Handy–Bessis bounds for a symmetric top in the potential −50 cos θ − cos²θ, with M = 1 and K = 2

A symmetric top, whose axis is at an angle θ to a field, has H = J² + V with V = −50 cos θ − cos²θ. Energies are in units of the rotational constant B, and leave out the constant (A − B)K². The angular momentum is M = 1 about the field and K = 2 about the axis, and J is not truncated. Bound the lowest level of this sector, E₀.

Bounds, including derived ones, are rounded outwards (lower ones down, upper ones up). Widths come from the printed numbers.

Let z = cos θ, with a prime for d/dz. The lowest state has no node, so μₜ = ∫zᵗ Gψ dz, with G = (1 − z)^(1/2) (1 + z)^(3/2), are the moments of a positive measure. For a test function Gh, (H − E)Gh = GR with
  R = (z² − 1)h″ + (6z − 2)h′ + (−z² − 50z + 6 − E)h.
At E = E₀, ∫GRψ dz = 0. Taking h = zᵗ gives
  −μₜ₊₂ − 50μₜ₊₁ + [(t + 2)(t + 3) − E]μₜ − 2tμₜ₋₁ − t(t − 1)μₜ₋₂ = 0
With μ₀ = 1, in terms of E and μ₁,
  μ₂ = 6 − E − 50μ₁
  μ₃ = −302 + 50E + 2512μ₁ − Eμ₁
  μ₄ = 15218 − 2526E + E² − 126604μ₁ + 100Eμ₁
  μ₅ = −769996 + 128108E − 100E² + 6405854μ₁ − 7542Eμ₁ + E²μ₁
  μ₆ = 39141300 − 6527098E + 7568E² − E³ − 325629564μ₁ + 507912Eμ₁ − 150E²μ₁

Their Hankel matrix must be positive, also when weighted by 1 − z². For instance,
  μ₂ − μ₁² = 6 − E − 50μ₁ − μ₁² ≥ 0
  μ₂μ₄ − μ₃² = 104 − 174E + 32E² − E³ − 3276μ₁ + 1700Eμ₁ − 50E²μ₁ + 20056μ₁² + 24Eμ₁² − E²μ₁² ≥ 0
Where that fails, some h has R > 0, which the integral above forbids at E₀. At E = −34,
  h = z² − z + 0.36
  h′ = 2z − 1
  h″ = 2
  R = −z⁴ − 49z³ + 103.64z² − 68z + 14.4
R is positive for −1 < z < 1. As h > 0 too, the local energy E + R/h exceeds E, and E₀ > −34 (Barta).
At E = −28.96,
  h = z⁶ − z⁵ + 1.2z⁴ + 0.1z³ + 0.28z² + 0.07z + 0.028
  h′ = 6z⁵ − 5z⁴ + 4.8z³ + 0.3z² + 0.56z + 0.07
  h″ = 30z⁴ − 20z³ + 14.4z² + 0.6z + 0.56
  R = −z⁸ − 49z⁷ + 149.76z⁶ − 157.06z⁵ + 59.872z⁴ + 2.226z³ − 4.8192z² − 0.2528z + 0.27888
R is positive for −1 < z < 1, with minimum 0.0032 at z ≈ 0.767. Also h > 0, so E₀ > −28.96.
At E = −28,
  h = −z⁴ − 0.5z³ + 0.7z² − 0.6z + 0.11
  h′ = −4z³ − 1.5z² + 1.4z − 0.6
  h″ = −12z² − 3z + 1.4
  R = z⁶ + 50.5z⁵ − 45.7z⁴ − 55.4z³ + 78.49z² − 29.3z + 3.54
R is positive for −1 < z < 1, with minimum 0.037 at z ≈ 0.771. Here h changes sign at z ≈ 0.230. Kept only where h < 0, so that hR < 0, the test function is a trial state of energy below E, so E₀ < −28.
At E = −28.87,
  h = −z⁶ − 1.4z³ + 0.14z² − 0.3z + 0.001
  h′ = −6z⁵ − 4.2z² + 0.28z − 0.3
  h″ = −30z⁴ − 8.4z + 0.28
  R = z⁸ + 50z⁷ − 100.87z⁶ + 13.4z⁵ + 99.86z⁴ − 89.118z³ + 30.2408z² − 4.471z + 0.35487
R is positive for −1 < z < 1, with minimum 0.0035 at z ≈ 0.591. Here h changes sign at z ≈ 0.00334, so E₀ < −28.87.
The table has the best bounds found as more moments are used, each with an exactly checked h. Diagonalization guides the search for E. The interval's width is relative to the first excitation energy in this sector, E₁ − E₀ ≈ 19.0.

moments up to | matrix size | E₀ | width | seconds
z² | 2 | [−45.1, 55.3] | 5.3 | 0.02
z⁴ | 3 | [−33.8, −18.2] | 0.82 | 0.02
z⁶ | 4 | [−29.5, −28.1] | 0.074 | 0.03
z⁸ | 5 | [−28.947, −28.886] | 0.0032 | 0.03
z¹⁰ | 6 | [−28.9221, −28.9204] | 8.9×10⁻⁵ | 0.04
z¹² | 7 | [−28.921370, −28.921343] | 1.4×10⁻⁶ | 0.04
z¹⁴ | 8 | [−28.9213590, −28.9213586] | 2.1×10⁻⁸ | 0.05

With moments up to z⁶: without the matrix weighted by 1 − z², only E₀ ≤ −11.6 is found.

Let E* be the lowest level for M = 2. With test functions (1 + z)² h,
  R = (z² − 1)h″ + (6z − 4)h′ + (−z² − 50z + 6 − E)h
  −μₜ₊₂ − 50μₜ₊₁ + [(t + 2)(t + 3) − E]μₜ − 4tμₜ₋₁ − t(t − 1)μₜ₋₂ = 0
  μ₂ = 6 − E − 50μ₁
  μ₃ = −304 + 50E + 2512μ₁ − Eμ₁
  μ₄ = 15318 − 2526E + E² − 126608μ₁ + 100Eμ₁
At E = −37.3,
  h = z⁴ − 2z³ + 2z² − 0.9z + 0.185
  h′ = 4z³ − 6z² + 4z − 0.9
  h″ = 12z² − 12z + 4
  R = −z⁶ − 48z⁵ + 177.3z⁴ − 249.7z³ + 171.415z² − 57.62z + 7.6105
R is positive for −1 < z < 1, with minimum 0.0041 at z ≈ 0.770. Also h > 0, so E* > −37.3.
At E = −36.8,
  h = −z⁴ + z² − 1.04z + 0.263
  h′ = −4z³ + 2z − 1.04
  h″ = −12z² + 2
  R = z⁶ + 50z⁵ − 79.8z⁴ − 32.96z³ + 120.537z² − 71.902z + 13.4164
R is positive for −1 < z < 1, with minimum 0.011 at z ≈ 0.904. Here h changes sign at z ≈ 0.363, so E* < −36.8.
Moments up to z¹⁴ put E* in [−37.1111391, −37.1111390], and E* − E₀ in [−8.1897805, −8.1897800].